Free energy of the spin-½ transverse-field Ising ferromagnet on the cubic net of linked octahedra at T = 3

The infinite cubic net of linked octahedra has sites A to F in each cell (x,y,z). The bonds are A–B, A–C, A–D, A–E, A–F(0,0,−1), B–C, B–D, B–E(0,−1,0), B–F, C–D(−1,0,0), C–E, C–F, D–E, D–F, E–F and their translates, where a bare letter means cell 0. Each site has Pauli matrices X, Y, Z, and H is the sum of −XᵢXⱼ over bonds and −2 Zᵢ over sites. Bound f = −T ln tr e^(−H/T) per site.

Bounds are rounded outwards (lower ones down, upper ones up). Gaps and their scale Δ come from the printed numbers, and Δ is rounded up.

Cover the lattice with copies of a tile of N sites. The product of their Gibbs states gives Nf ≤ −T ln tr e^(−H_tile/T) + ⟨cut bonds⟩ (Gibbs–Bogoliubov).

The tile 1 = A, 2 = B, 3 = C, 4 = D, 5 = E, 6 = F has the trace e^(5.08) + e^(4.96) + e^(3.30) + 3e^(2.85) + 2e^(2.46) + … ≈ 503.95, and the cut bonds average zero, so f ≤ −3.1112.

Now order the sites by z, then y, then x, then letter. Give each a shield, a few earlier sites, and let h be its bonds to earlier sites plus its field. By strong subadditivity, f is at least the mean over sites of ⟨h⟩ − T[S(site and shield) − S(shield)]. Each term alone is at least −T ln λmax(R), where R is e^(−h/T) traced over the site.
A has the earlier neighbour F(0,0,−1), and R = 2.582. Its shield then grows by D(−1,0,0), E(0,−1,0), F(0,1,−1).
B has the earlier neighbours A, E(0,−1,0), and R has eigenvalues 2.461 (×2), 2.957 (×2). Its shield then grows by D(−1,0,0), E(1,−1,0).
C has the earlier neighbours B, A, D(−1,0,0), and R has eigenvalues 2.582 (×6), 3.627 (×2). Its shield then grows by F(0,1,−1).
D has the earlier neighbours B, A, and R has eigenvalues 2.461 (×2), 2.957 (×2). Its shield then grows by C, E(1,−1,0).
E has the earlier neighbours D, C, A, and R has eigenvalues 2.582 (×6), 3.627 (×2). Its shield then grows by B.
F has the earlier neighbours E, D, C, B, and R has eigenvalues 2.461 (×6), 2.957 (×8), 4.665 (×2).
So −(1/2) ln(2.582 × 2.957 × 3.627 × 2.957 × 3.627 × 4.665) gives f ≥ −3.62. The Markov entropy decomposition instead minimizes that mean over density matrices that agree wherever their images under H's symmetries overlap, with shields grown to k sites. Its gap to the best tiling's f ≤ −3.1112 is given relative to Δ = 1.13, the most that the best lower bound lets f lie below −T ln 2.
k | unknown averages | f ≥ | gap/Δ | time
1 | 86 | −3.3121 | 18% | 0.4 s
2 | 96 | −3.2802 | 15% | 0.3 s
3 | 140 | −3.2358 | 11% | 0.4 s
4 | 808 | −3.2029 | 8.1% | 5 s

These are some uncertified averages in the density matrices that attain those bounds, with a dash where none of them holds the sites.
average | k = 1 | k = 2 | k = 4
⟨XX⟩ on A, B | 0.549 | 0.551 | 0.536
⟨XX⟩ on A, F(0,0,−1) | 0.527 | 0.475 | 0.397
⟨Z⟩ on A | 0.429 | 0.430 | 0.445
⟨XX⟩ on A, D(−1,0,0) | 0.708 | 0.477 | 0.337
⟨XX⟩ on F(0,0,−1), D(−1,0,0) | – | 0.829 | 0.414
⟨XX⟩ on D, C | 0.825 | 0.824 | 0.482

With translations as the only lattice symmetry, k = 3 gives −3.2496. For comparison, the high-temperature series −T ln 2 − (13/4)T⁻¹ − (4/3)T⁻² + (19/8)T⁻³ is no bound. It is set beside the bounds on f here.
T | k = 3 ≥ | tiles ≤ | series
12 | −8.601 | −8.575 | −8.596
6 | −4.740 | −4.685 | −4.727
3 | −3.236 | −3.111 | −3.223
3/2 | −2.930 | −2.699 | −3.095
3/4 | −2.911 | −2.601 | −1.594